The second gap of the optical superlattice −4 cos 2x + 8 cos 6x − 10 cos 8x

An atom on the infinite line has H = −d²/dx² + V with V = −4 cos 2x + 8 cos 6x − 10 cos 8x, of period π, in recoil units. Bound the gap between bands 2 and 3.

Bounds are rounded outwards (lower ones down, upper ones up). Percentages, and bounds on the gap for this V, come from the printed numbers.

V is even, so by Floquet theory gap n lies between the levels aₙ and bₙ that grow out of cos nx and sin nx. Here they are a₂ and b₂, of period π. Subdividing the period proves V ≥ v = −14.1, against −22 from the amplitudes alone.

a₂ is the second level among 1, cos 2x, cos 4x, …, where
V × 1 = −4 cos 2x + 8 cos 6x − 10 cos 8x
V cos 2x = −2 + 2 cos 4x − 5 cos 6x + 4 cos 8x − 5 cos 10x
V cos 4x = 2 cos 2x − 5 cos 4x − 2 cos 6x + 4 cos 10x − 5 cos 12x
V cos 6x = 4 − 5 cos 2x − 2 cos 4x − 2 cos 8x + 4 cos 12x − 5 cos 14x
V cos 8x = −5 + 4 cos 2x − 2 cos 6x − 2 cos 10x + 4 cos 14x − 5 cos 16x
Twice the mean of f(H − E)g, for f and g up to cos 8x, is the matrix

  [−2E, −4, 0, 8, −10]
  [−4, 4 − E, 2, −5, 4]
  [0, 2, 11 − E, −2, 0]
  [8, −5, −2, 36 − E, −2]
  [−10, 4, 0, −2, 64 − E]

At E = 3.18 its pivots in Gaussian elimination (exact in sign) are −6.36, 3.34, 6.62, 10.3 and −0.258. As two are negative, min–max gives a₂ < 3.18. On the omitted waves H − E ≥ q² + v − E, where q ≥ 10 is the wave number. So the Schur complement is at least the matrix minus Σ uuᵀ/(q² + v − E), with u each wave's column of couplings. For the lower bound take E = 2.82:

omitted | u | denominator
cos 10x | (0, −5, 4, 0, −2) | 100 − 14.1 − 2.82 = 83.08
cos 12x | (0, 0, −5, 4, 0) | 144 − 14.1 − 2.82 = 127.08
cos 14x | (0, 0, 0, −5, 4) | 196 − 14.1 − 2.82 = 179.08
cos 16x | (0, 0, 0, 0, −5) | 256 − 14.1 − 2.82 = 239.08

The entries that change are
(2, 2): 1.18 − 25/83.08 ≈ 0.87909
(2, 3): 2 + 20/83.08 ≈ 2.24073
(2, 5): 4 − 10/83.08 ≈ 3.87963
(3, 3): 8.18 − 16/83.08 − 25/127.08 ≈ 7.79069
(3, 4): −2 + 20/127.08 ≈ −1.84262
(3, 5): 0 + 8/83.08 ≈ 0.09629
(4, 4): 33.18 − 16/127.08 − 25/179.08 ≈ 32.91449
(4, 5): −2 + 20/179.08 ≈ −1.88832
(5, 5): 61.18 − 4/83.08 − 16/179.08 − 25/239.08 ≈ 60.93794

The pivots become −5.64, 3.72, 6.44, 10.3 and 0.570. As only one is negative, a₂ ≥ 2.82.

b₂ is the lowest level among sin 2x, sin 4x, sin 6x, …, where
V sin 2x = −6 sin 4x + 5 sin 6x + 4 sin 8x − 5 sin 10x
V sin 4x = −6 sin 2x + 5 sin 4x − 2 sin 6x + 4 sin 10x − 5 sin 12x
V sin 6x = 5 sin 2x − 2 sin 4x − 2 sin 8x + 4 sin 12x − 5 sin 14x
V sin 8x = 4 sin 2x − 2 sin 6x − 2 sin 10x + 4 sin 14x − 5 sin 16x
V sin 10x = −5 sin 2x + 4 sin 4x − 2 sin 8x − 2 sin 12x + 4 sin 16x − 5 sin 18x
Up to sin 10x the matrix is

  [4 − E, −6, 5, 4, −5]
  [−6, 21 − E, −2, 0, 4]
  [5, −2, 36 − E, −2, 0]
  [4, 0, −2, 64 − E, −2]
  [−5, 4, 0, −2, 100 − E]

At E = 1.2 its pivots are 2.80, 6.94, 14.9, 20.0 and −3.69. As one is negative, b₂ < 1.2. For the lower bound take E = 1.16:

omitted | u | denominator
sin 12x | (0, −5, 4, 0, −2) | 144 − 14.1 − 1.16 = 128.74
sin 14x | (0, 0, −5, 4, 0) | 196 − 14.1 − 1.16 = 180.74
sin 16x | (0, 0, 0, −5, 4) | 256 − 14.1 − 1.16 = 240.74
sin 18x | (0, 0, 0, 0, −5) | 324 − 14.1 − 1.16 = 308.74

The entries that change are
(2, 2): 19.84 − 25/128.74 ≈ 19.6458
(2, 3): −2 + 20/128.74 ≈ −1.8446
(2, 5): 4 − 10/128.74 ≈ 3.9223
(3, 3): 34.84 − 16/128.74 − 25/180.74 ≈ 34.5774
(3, 4): −2 + 20/180.74 ≈ −1.8893
(3, 5): 0 + 8/128.74 ≈ 0.0621
(4, 4): 62.84 − 16/180.74 − 25/240.74 ≈ 62.6476
(4, 5): −2 + 20/240.74 ≈ −1.9169
(5, 5): 98.84 − 4/128.74 − 16/240.74 − 25/308.74 ≈ 98.6615

The pivots become 2.84, 6.97, 14.9, 21.2 and 3.52. As none is negative, b₂ ≥ 1.16.

So 1.62 ≤ a₂ − b₂ ≤ 2.02. With other numbers of waves in each sector:

waves | b₂ | a₂ | uncertainty/gap | time
2 | [0.7, 2.1] | [0.2, 5.5] | 392% | 5 ms
3 | [1.05, 1.59] | [1.9, 5.0] | 213% | 2 ms
4 | [1.14, 1.33] | [2.6, 3.8] | 81% | 2 ms
5 | [1.164, 1.196] | [2.82, 3.18] | 23% | 2 ms
6 | [1.1678, 1.1695] | [2.872, 2.905] | 2.0% | 2 ms
7 | [1.16786, 1.16884] | [2.875, 2.886] | 0.70% | 2 ms
8 | [1.167916, 1.167981] | [2.8759, 2.8781] | 0.13% | 3 ms
9 | [1.167918, 1.167934] | [2.87608, 2.87642] | 0.021% | 3 ms
10 | [1.16791900, 1.16791922] | [2.876101, 2.876124] | 0.0014% | 3 ms
11 | [1.16791899, 1.16791921] | [2.8761022, 2.8761064] | 0.00026% | 2 ms

The gap therefore lies in [1.70818299, 1.70818740].

Perturbatively, a₂ − b₂ is about twice the amplitude for scattering from wave number −2 to 2. Keeping only forward steps:
−2 → 0 → 2: (−2)×(−2)/4 ≈ 1.00
Twice that is about 2.00, which is 1.17 times the true value.

Changing one amplitude:

amplitude of cos 8x | a₂ − b₂
10 | [5.87, 5.88]
0 | [3.55, 3.56]
−5 | [2.54, 2.55]
−10 | [1.70, 1.71]
−20 | [0.548, 0.549]
−30 | [−0.0487, −0.0486]

The change of sign proves that gap 2 closes for some amplitude between −30 and −20.